Weighted cluster bounds for the t–J model on the Union Jack lattice at n = 1/2

Spin-½ electrons move on an infinite two-dimensional lattice with sites A and B in each cell, and the operators c are projected so that no site is doubly occupied. Each cell's bonds, with the far end's cell offset in brackets, are of two types:
  α (half-diagonals): A–B, B–A(1,0), B–A(0,1), B–A(1,1), with t = −1, J = 1
  β (sides): A–A(1,0), A–A(0,1), with t = −0.5, J = 0.25
Coordination numbers are 8 for A, and 4 for B.

  H = Σ_bonds [−t T_ij + J(S_i·S_j − (1/4) n_i n_j)],

with T_ij = Σ_σ (c†_iσ c_jσ + h.c.), n_i = n_i↑ + n_i↓ and S_i the spin at i. There are n = 1/2 electrons per site, or 1 per cell, and e is the ground-state energy per site. How well do clusters of 2 to 10 sites bound e from below?

Bounds are rounded outwards (lower ones down, upper ones up), and a tiny safety margin can shift even round values. Unless stated otherwise, gaps and percentages come from the printed numbers.

Single bonds. First write H as a sum of two-site operators h.
  α, 4 per cell (1 = A, 2 = B): h = T_12 + S_1·S_2 − 0.25 n_1 n_2. With N = 0 to 2 electrons the lowest levels are 0, −1 and −1.
  β, 2 per cell (1 = A, 2 = A): h = 0.5 T_12 + 0.25 S_1·S_2 − 0.0625 n_1 n_2. The levels are 0, −0.5 and −0.25.
The minima add, so e ≥ [4 × (−1) + 2 × (−0.5)]/2 = −2.5000.

Upper bounds come from trial states. Uncorrelated sites, filled at random, have energy −9/64. A Fermi sea with one fixed spin direction on each site (a net spin of 0.25 per site) gives e ≤ −0.8764. Separate strips holding 5/6 of the bonds, in matrix-product states of bond dimension 120, give e ≤ −0.9911. A gap is the distance from a lower bound to −0.9911, relative to the energy −9/64 + 0.9911 ≈ 0.8505 gained over the uncorrelated sites.

Anderson's clusters. Averaging a ground state over the lattice's symmetries keeps its energy and gives equivalent terms equal means. So if a cluster operator h has the same total coefficient, for each type of term, as one cell of H − μ Σ n_i, then 2e − μ = ⟨h⟩, which is at least the lowest level λ of h over all sectors of particle number and Sᶻ. Each bound has its own best μ, and a cluster's means refer to a mixture of the lowest states of h with the right density. The table gives the lower bound on e when each total is shared equally, and when the shares are optimized. Sites are named by position, so B10 is site B of cell (1,0).
row | sites | shape | bonds | largest sector | equal weights | optimized | gap | seconds
(a) | A00 B00 A01 | triangle | 2α 1β | 6 | −1.4842 | −1.4842 | 58% | <0.1
(b) | B00 A01 B01 A11 | two triangles | 4α 1β | 12 | −1.4842 | −1.4842 | 58% | <0.1
(c) | A00 B00 A01 A10 | two triangles | 3α 2β | 12 | −1.4016 | −1.3751 | 45% | <0.1
(d) | A00 B00 A01 B01 A11 | three triangles | 5α 2β | 30 | −1.4299 | −1.3228 | 39% | 0.2
(e) | A00 B00 A01 A10 A11 | four triangles | 4α 4β | 30 | −1.2995 | −1.2995 | 36% | <0.1
(f) | B00 A01 B01 A10 B10 A11 | four triangles | 7α 2β | 90 | −1.3244 | −1.2760 | 33% | 0.2
(g) | A00 B00 A01 B01 A10 A11 | five triangles | 6α 4β | 90 | −1.3630 | −1.2506 | 31% | 0.2
(h) | B00 A01 B01 A02 B02 A11 A12 | six triangles | 8α 4β | 210 | −1.3620 | −1.2188 | 27% | 0.4
(i) | A00 B00 A01 B01 A02 A10 A11 | six triangles | 7α 5β | 210 | −1.2979 | −1.2360 | 29% | 0.7
(j) | B00 A01 B01 A02 B02 A11 B11 A12 | seven triangles | 10α 4β | 560 | −1.3211 | −1.1842 | 23% | 0.8
(k) | A00 B00 A01 B01 A02 A10 A11 A12 | eight triangles | 8α 7β | 560 | −1.2514 | −1.2117 | 26% | 0.5
(l) | B00 A01 B01 A10 B10 A11 B11 A12 A21 | eight triangles | 12α 4β | 1680 | −1.2750 | −1.2030 | 25% | 0.9
(m) | A00 B00 A01 B01 A10 B10 A11 B11 A12 A21 | ten triangles | 13α 6β | 4200 | −1.2549 | −1.1733 | 21% | 11
With equal weights (d), (f), (g), (h), (j), (l) and (m) each lose to some smaller cluster. Optimized, (g) with 6 sites beats every equal-weight row. At equal size, optimized (j) beats (k) despite having fewer bonds.

Number the sites as listed, from 1. Row (c) has bonds α 12 23 24, β 13 14. Its optimized weights, at μ = −1.75, round to
  h = 1.98 T_12 + 2.02(T_23 + T_24)/2 + (T_13 + T_14)/2 + 2.38 S_1·S_2 + 1.62(S_2·S_3 + S_2·S_4)/2 + 0.5(S_1·S_3 + S_1·S_4)/2 − 1.68 n_1 n_2 + 0.68(n_2 n_3 + n_2 n_4)/2 − 0.125(n_1 n_3 + n_1 n_4)/2 + 1.73 n_1 + 0.02(n_3 + n_4)/2 + 1.75 n_2.
With 0, 1, 2, … electrons the lowest levels are about 0.00, −0.88, −1.003, −0.91, 0.51. The proved minimum gives e ≥ [−1.0030 − 1.75]/2 = −1.3765. A separate certificate, not shown, has less rounded coefficients, and its own minimum over all particle numbers gives −1.3751.

Row (f) has bonds α 12 14 16 23 36 45 56, β 26 46. Its optimized weights, at μ = −1.55, round to
  h = 1.46(T_12 + T_14)/2 + 1.15 T_16 + 0.61(T_23 + T_45)/2 + 0.78(T_36 + T_56)/2 + (T_26 + T_46)/2 + 1.85(S_1·S_2 + S_1·S_4)/2 + 1.03 S_1·S_6 + 0.41(S_2·S_3 + S_4·S_5)/2 + 0.71(S_3·S_6 + S_5·S_6)/2 + 0.5(S_2·S_6 + S_4·S_6)/2 + 0.08(n_1 n_2 + n_1 n_4)/2 − 0.62 n_1 n_6 − 0.28(n_2 n_3 + n_4 n_5)/2 − 0.18(n_3 n_6 + n_5 n_6)/2 − 0.125(n_2 n_6 + n_4 n_6)/2 + 0.67(n_2 + n_4)/2 + 0.88 n_6 + 1.11 n_1 + 0.44(n_3 + n_5)/2.
The levels are about 0.00, −0.57, −1.000, −1.002, −1.002, −0.61, 0.41. The proved minimum gives e ≥ [−1.0024 − 1.55]/2 = −1.2762. A separate certificate with less rounded coefficients gives −1.2760.

Row (g) has bonds α 12 23 25 26 34 46, β 13 15 36 56. Its optimized weights, at μ = −1.37, round to
  h = 1.79(T_12 + T_25)/2 + 1.76(T_23 + T_26)/2 + 0.45(T_34 + T_46)/2 + 0.4(T_13 + T_56)/2 + 0.28 T_15 + 0.32 T_36 + 2.17(S_1·S_2 + S_2·S_5)/2 + 1.51(S_2·S_3 + S_2·S_6)/2 + 0.32(S_3·S_4 + S_4·S_6)/2 + 0.38(S_1·S_3 + S_5·S_6)/2 + 0.21 S_1·S_5 − 0.09 S_3·S_6 − 0.77(n_1 n_2 + n_2 n_5)/2 − 0.31(n_2 n_3 + n_2 n_6)/2 + 0.08(n_3 n_4 + n_4 n_6)/2 − 0.095(n_1 n_3 + n_5 n_6)/2 − 0.24 n_1 n_5 + 0.21 n_3 n_6 + 1.04(n_1 + n_5)/2 + 0.33(n_3 + n_6)/2 + 1.43 n_2 − 0.06 n_4.
The levels are about 0.00, −0.73, −1.118, −1.131, −1.136, −1.05, 0.20. The proved minimum gives e ≥ [−1.1360 − 1.37]/2 = −1.2530. A separate certificate with less rounded coefficients gives −1.2506.

Row (j) has bonds α 12 16 23 34 36 38 45 58 67 78, β 24 26 48 68. In its certificate, at μ = −1.4, h is the sum over rows of the coefficient times the average of the operators.
operators | equal share | mean at equal shares (uncertified) | optimized coefficient, rounded
T_ij on α bonds, total 4:
  T_12, T_45 | 1/5 | −0.70 | 0.36
  T_16, T_58 | 1/5 | −0.58 | 0.42
  T_23, T_34 | 1/5 | −0.46 | 1.31
  T_36, T_38 | 1/5 | −0.46 | 1.48
  T_67, T_78 | 1/5 | −0.55 | 0.43
T_ij on β bonds, total 1:
  T_24 | 1/4 | −0.37 | 0.16
  T_26, T_48 | 1/2 | 0.40 | 0.58
  T_68 | 1/4 | −0.03 | 0.26
S_i·S_j on α bonds, total 4:
  S_1·S_2, S_4·S_5 | 1/5 | −0.08 | 0.21
  S_1·S_6, S_5·S_8 | 1/5 | −0.12 | 0.4
  S_2·S_3, S_3·S_4 | 1/5 | −0.001 | 1.64
  S_3·S_6, S_3·S_8 | 1/5 | −0.10 | 1.44
  S_6·S_7, S_7·S_8 | 1/5 | −0.01 | 0.31
n_i n_j on α bonds, total −1:
  n_1 n_2, n_4 n_5 | 1/5 | 0.11 | −0.27
  n_1 n_6, n_5 n_8 | 1/5 | 0.18 | −0.24
  n_2 n_3, n_3 n_4 | 1/5 | 0.23 | −0.16
  n_3 n_6, n_3 n_8 | 1/5 | 0.27 | −0.19
  n_6 n_7, n_7 n_8 | 1/5 | 0.11 | −0.14
S_i·S_j on β bonds, total 0.5:
  S_2·S_4 | 1/4 | −0.02 | 0
  S_2·S_6, S_4·S_8 | 1/2 | −0.24 | 0.24
  S_6·S_8 | 1/4 | −0.02 | 0.26
n_i n_j on β bonds, total −0.125:
  n_2 n_4 | 1/4 | 0.26 | −0.13
  n_2 n_6, n_4 n_8 | 1/2 | 0.34 | −0.09
  n_6 n_8 | 1/4 | 0.36 | 0.095
n_i on A, total 1.4:
  n_2, n_4 | 1/2 | 0.55 | 0.75
  n_6, n_8 | 1/2 | 0.62 | 0.65
n_i on B, total 1.4:
  n_1, n_5 | 1/2 | 0.42 | 0.4
  n_3 | 1/4 | 0.51 | 0.91
  n_7 | 1/4 | 0.31 | 0.09
The levels are about 0.00, −0.61, −0.950, −0.958, −0.971, −0.962, −0.90, −0.69, 0.24. The proved minimum gives e ≥ [−0.9711 − 1.4]/2 ≥ −1.1856. A separate certificate with less rounded coefficients gives −1.1842. Equal weights let ⟨T_26⟩ exceed ⟨T_24⟩ by 0.77, and the optimum brings both to about 0.05.

Reweighting (j) gains 0.1369, or 41% of its gap at equal weights. By the unrounded bounds of separate runs, reweighting only T_ij gives 65% of that gain, only S_i·S_j gives 21%, only n_i n_j gives 18% and only n_i gives 7%. Reweighting all but T_ij gives 57%, all but S_i·S_j gives 75%, all but n_i n_j gives over 99% and all but n_i gives 97%.

The gap 0.1931 of (j) splits among the terms of H by the difference of their uncertified means:
term | coefficient per site | mean in the bound | in the best trial state | part of the gap
T_ij on α bonds | 2 | −0.4815 | −0.4001 | 0.1628
T_ij on β bonds | 0.5 | 0.0515 | 0.0780 | 0.0133
S_i·S_j on α bonds | 2 | −0.0588 | −0.0486 | 0.0204
n_i n_j on α bonds | −0.5 | 0.1918 | 0.2012 | −0.0047
S_i·S_j on β bonds | 0.25 | −0.0668 | −0.0511 | 0.0039
n_i n_j on β bonds | −0.0625 | 0.2666 | 0.3092 | −0.0027
These approximate parts add up to 0.1930.

Result: −1.1733 ≤ e ≤ −0.9911, a gap of 21%. The lower bound comes from row (m), by a separate certificate that is not shown. The best mean-field energy found, −0.8764, is too high by 0.1147 to 0.2969.